Casimir inequalities for a spin-(2, ½) Heisenberg strip with two sites, one triangle and two squares per cell

Each cell n ∈ ℤ has spins aₙ and bₙ of lengths 2 and ½ (ħ = 1), and

H = Σₙ [aₙ·aₙ₊₁ + aₙ·bₙ₊₁ + bₙ·aₙ₊₂ + aₙ·aₙ₊₂].

Bound the ground-state energy per cell, e, in exact rationals by adding angular momenta.

Bounds are rounded outwards (lower ones down, upper ones up), but a fraction's decimal after ≈ is rounded to the nearest. The gap and percentages come from the printed bounds, and the one after “at most” is rounded up.

Averaged over n, let x = ⟨aₙ·aₙ₊₁⟩, y = ⟨aₙ·bₙ₊₁ + bₙ·aₙ₊₂⟩/2 and z = ⟨aₙ·aₙ₊₂⟩, so that e = x + 2y + z. A block here is two groups of spins, with one coupling inside each and one between them. The pairs in a group of total length A add up to [A(A + 1) − Σs(s + 1)]/2, and groups of lengths A ≥ B have a scalar product in [−B(A + 1), AB]. A block's lowest level, averaged over its images under the lattice's symmetries, is a linear inequality on the means, and a linear program combines these.

Single bonds give x ≥ −6, y ≥ −3/2 and z ≥ −6, so e ≥ −6 − 3 − 6 = −15.

Blocks of three spins:
- With a₁ + a₃ of length 0, 1, 2, 3 or 4, 2 a₂·(a₁ + a₃) + 3 a₁·a₃ is at least −18, −21, −21, −16 or −8, so 4x + 3z ≥ −21 (the last optimum had −42).
- b₂·(a₁ + a₄) ≥ −½×(4 + 1), so y ≥ −5/4 (was −3/2).
- a₃·(a₁ + a₅) ≥ −2×(4 + 1), so z ≥ −5 (was −6).
Then e = (1/4)(4x + 3z) + 2y + (1/4)z ≥ −21/4 − 5/2 − 5/4 = −9. An optimal point is x = −3/2, y = −5/4, z = −5.

Blocks of four spins:
- With a₂ + a₃ of length 0, 1, 2, 3 or 4, 3 (a₁ + a₄)·(a₂ + a₃) + 5 a₂·a₃ is at least −30, −40, −45, −45 or −40, so 11x + 6z ≥ −45 (was −93/2).
- a₃·(a₁ + b₁ + a₅) ≥ −2×(9/2 + 1), so y + 2z ≥ −11 (was −45/4).
Then e = (1/11)(11x + 6z) + (39/22)y + (5/22)(y + 2z) ≥ −45/11 − 195/88 − 5/2 = −775/88 ≈ −8.8068. An optimal point is x = −63/44, y = −5/4, z = −39/8.

Blocks of five spins:
- a₃·(a₁ + b₁ + b₄ + a₅) ≥ −2×(5 + 1), so y + z ≥ −6 (was −49/8).
Then e = (1/11)(11x + 6z) + (17/11)y + (5/11)(y + z) ≥ −45/11 − 85/44 − 30/11 = −35/4 = −8.75. An optimal point is x = −3/2, y = −5/4, z = −19/4. Such blocks of six gain nothing in x, y and z alone.

Bring in the uncoupled p = ⟨aₙ·aₙ₊₃⟩ and q = ⟨aₙ·aₙ₊₄⟩, which must cancel in the end:
- Of the 25 choices of length for a₁ + a₅ and a₂ + a₄, −5 (a₁ + a₅)·(a₂ + a₄) + a₁·a₅ + 10 a₂·a₄ is least at (0, 0), (4, 1) and (4, 2), the first giving 0 − 6 − 60 = −66, so −10x + 10z − 10p + q ≥ −66.
- With a₁ + a₂ + a₄ + a₅ of length 0, 1, 2, 3, 4, 5, 6, 7 or 8, 5 a₃·(a₁ + a₂ + a₄ + a₅) + 2 (a₁·a₂ + a₁·a₄ + a₁·a₅ + a₂·a₄ + a₂·a₅ + a₄·a₅) is at least −24, −37, −48, −52, −54, −54, −52, −48 or −42, so 7x + 6z + 2p + q ≥ −27.
- With a₁ + a₂ of length 0, 1, 2, 3 or 4, −3 a₅·(a₁ + a₂) + 2 a₁·a₂ is at least −12, −16, −18, −18 or −16, so 2x − 3p − 3q ≥ −18.
- a₁·a₄ ≤ 2×2, so p ≤ 4.
Then e = (5/398)(−10x + 10z − 10p + q) + (29/199)(7x + 6z + 2p + q) + (21/398)(2x − 3p − 3q) + 2y − (3/398)p ≥ −165/199 − 783/199 − 189/199 − 5/2 − 6/199 = −3281/398 ≈ −8.2437. An optimal point is x = −303/199, y = −5/4, z = −840/199, p = 4, q = 196/199.

Bring in the uncoupled r = ⟨aₙ·bₙ + bₙ·aₙ₊₁⟩/2 and t = ⟨aₙ·bₙ₊₂ + bₙ·aₙ₊₃⟩/2, which must cancel in the end:
- With a₁ + a₂ + b₂ + a₄ + a₅ of length ½, 3/2, 5/2, 7/2, 9/2, 11/2, 13/2, 15/2 or 17/2, 9 a₃·(a₁ + a₂ + b₂ + a₄ + a₅) + 4 (a₁·a₂ + a₁·b₂ + a₁·a₄ + a₁·a₅ + a₂·b₂ + a₂·a₄ + a₂·a₅ + b₂·a₄ + b₂·a₅ + a₄·a₅) is at least −123/2, −165/2, −95, −99, −99, −95, −87, −75 or −59, so 26x + 8y + 22z + 8p + 4q + 13r + 4t ≥ −99.
- With a₁ + a₂ + b₂ of length ½, 3/2, 5/2, 7/2 or 9/2, −7 a₅·(a₁ + a₂ + b₂) + 4 (a₁·a₂ + a₁·b₂ + a₂·b₂) is at least −31, −39, −43, −43 or −39, so 4x + 4y − 7p − 7q + 4r − 7t ≥ −43.
- With a₁ + a₄ of length 0, 1, 2, 3 or 4, 8 b₂·(a₁ + a₄) + a₁·a₄ is at least −6, −13, −15, −16 or −16, so 16y + p ≥ −16.
- With a₁ + a₅ of length 0, 1, 2, 3 or 4, 2 a₃·(a₁ + a₅) + a₁·a₅ is at least −6, −11, −15, −16 or −16, so 4z + q ≥ −16.
- With b₁ + a₄ of length 3/2 or 5/2, −5 a₁·(b₁ + a₄) + 4 b₁·a₄ is at least −15 − 6 = −21 or −25 + 4 = −21, so −5p − 5r + 4t ≥ −21.
Then e = (57/8674)(26x + 8y + 22z + 8p + 4q + 13r + 4t) + (108/4337)(4x + 4y − 7p − 7q + 4r − 7t) + (8921/86740)(7x + 6z + 2p + q) + (833/173480)(2x − 3p − 3q) + (4007/34696)(16y + p) + (10337/173480)(4z + q) + (321/8674)(−5p − 5r + 4t) ≥ −5643/8674 − 4644/4337 − 240867/86740 − 7497/86740 − 8014/4337 − 20674/21685 − 6741/8674 = −35403/4337 ≈ −8.1630.

All two-group blocks of up to six among nine consecutive spins (ordered a₁, b₁, a₂, …), with 12 unknowns, give e ≥ −7.9922 from 9 inequalities, a separate certificate that is not printed. The uncoupled p, q, r and t were picked with hindsight, by trying subsets of the means in this program's certificate.

From above, take products of blocks in which two groups at full length are coupled to their least total spin. The projection theorem gives the moments, and a bond between blocks has their product. Periods of 1, 2, 3 and 4 cells were searched.
- Single spins, repeated every four cells: point a₁, b₁, b₃, a₄, b₄ up and a₂, b₂, a₃ down. Then x = (−2×4 + 2×4)/4 = 0, y = (−6×1 + 2×1)/8 = −1/2 and z = −4, so e ≤ −5.
- Pairs, repeated every four cells: couple a₄ with b₂ to total spin 3/2, pointing down, so that ⟨b₂·a₄⟩ = −3/2, ⟨aᶻ₄⟩ = −9/5 and ⟨bᶻ₂⟩ = 3/10; likewise a₆ with b₄, pointing up; point a₁, b₁ up and a₃, b₃ down. Then x = (2×18/5 − 2×18/5)/4 = 0, y = (2×3/5 − 2×9/10 − 2×1 − 2×3/2)/8 = −7/10 and z = (−2×4 − 2×81/25)/4 = −181/50, so e ≤ −251/50 = −5.02.
- Up to four spins, repeated every four cells: couple a₁ + a₄ + b₄ (spin 9/2) with a₃ to total spin 5/2, pointing up, so that, for example, ⟨a₁·a₃⟩ = −44/9, ⟨a₃·b₄⟩ = −11/9, ⟨aᶻ₁⟩ = 110/63, ⟨bᶻ₄⟩ = 55/126 and ⟨aᶻ₃⟩ = −10/7; point b₃ up and b₁, a₂, b₂ down. Then x = (−220/63 + 20/7 − 44/9 + 12100/3969)/4 = −2456/3969, y = (−4×55/63 − 1 − 11/9 + 5/7 + 55/63)/8 = −65/126 and z = (−44/9 − 2×220/63 − 1100/441)/4 = −176/49, so e ≤ −20807/3969 ≈ −5.2424.

Numerically, locally translation-invariant density matrices on 7 spins certify e ≥ −8.082 (2 s for the best cluster tried), and a matrix-product state of bond dimension 32 certifies e ≤ −7.215 (1 s). The gap between the rational bounds −7.9922 (from all two-group blocks) and −20807/3969 is 2.75, about 38% of |e| ≈ 7.215. By the numerical bounds, the rational lower bound's own error is at most 29% of that gap.

The matrix-product state has x = −1.448, y = −1.110, z = −3.548, p = 2.945, q = 1.042, r = 0.576 and t = 0.015 (uncertified). Its excess over −35403/4337, which includes its own error, is the sum of each inequality's slack times its multiplier:

inequality | slack | multiplier | product
26x + 8y + 22z + 8p + 4q + 13r + 4t ≥ −99 | 9.692 | 57/8674 | 0.064
4x + 4y − 7p − 7q + 4r − 7t ≥ −43 | 7.058 | 108/4337 | 0.176
7x + 6z + 2p + q ≥ −27 | 2.508 | 8921/86740 | 0.258
2x − 3p − 3q ≥ −18 | 3.143 | 833/173480 | 0.015
16y + p ≥ −16 | 1.185 | 4007/34696 | 0.137
4z + q ≥ −16 | 2.850 | 10337/173480 | 0.170
−5p − 5r + 4t ≥ −21 | 3.455 | 321/8674 | 0.128

These products, from the rounded means, add up to 0.948.

With coupling J on the z bonds, e = x + 2y + Jz. Keep to coupled pairs. Other blocks then matter too:
- a₃·(b₁ + a₂ + a₄ + b₄) ≥ −2×(5 + 1), so x + y ≥ −6.
- With a₁ + a₃ of length 0, 1, 2, 3 or 4, 2 a₂·(a₁ + a₃) + a₁·a₃ is at least −6, −11, −15, −16 or −16, so 4x + z ≥ −16.
- With a₂ + a₃ of length 0, 1, 2, 3 or 4, 2 (a₁ + a₄)·(a₂ + a₃) + 5 a₂·a₃ is at least −30, −35, −35, −30 or −20, so 9x + 4z ≥ −35.

J | optimal x, y, z | e ≥
0 to 1/4 | −19/4, −5/4, 3 | −29/4 + 3J
1/4 to 4/9 | −29/7, −5/4, 4/7 | −93/14 + (4/7)J
4/9 to 6/11 | −3, −5/4, −2 | −11/2 − 2J
6/11 to 28/11 | −3/2, −5/4, −19/4 | −4 − (19/4)J
28/11 to 4 | −15/11, −1, −5 | −37/11 − 5J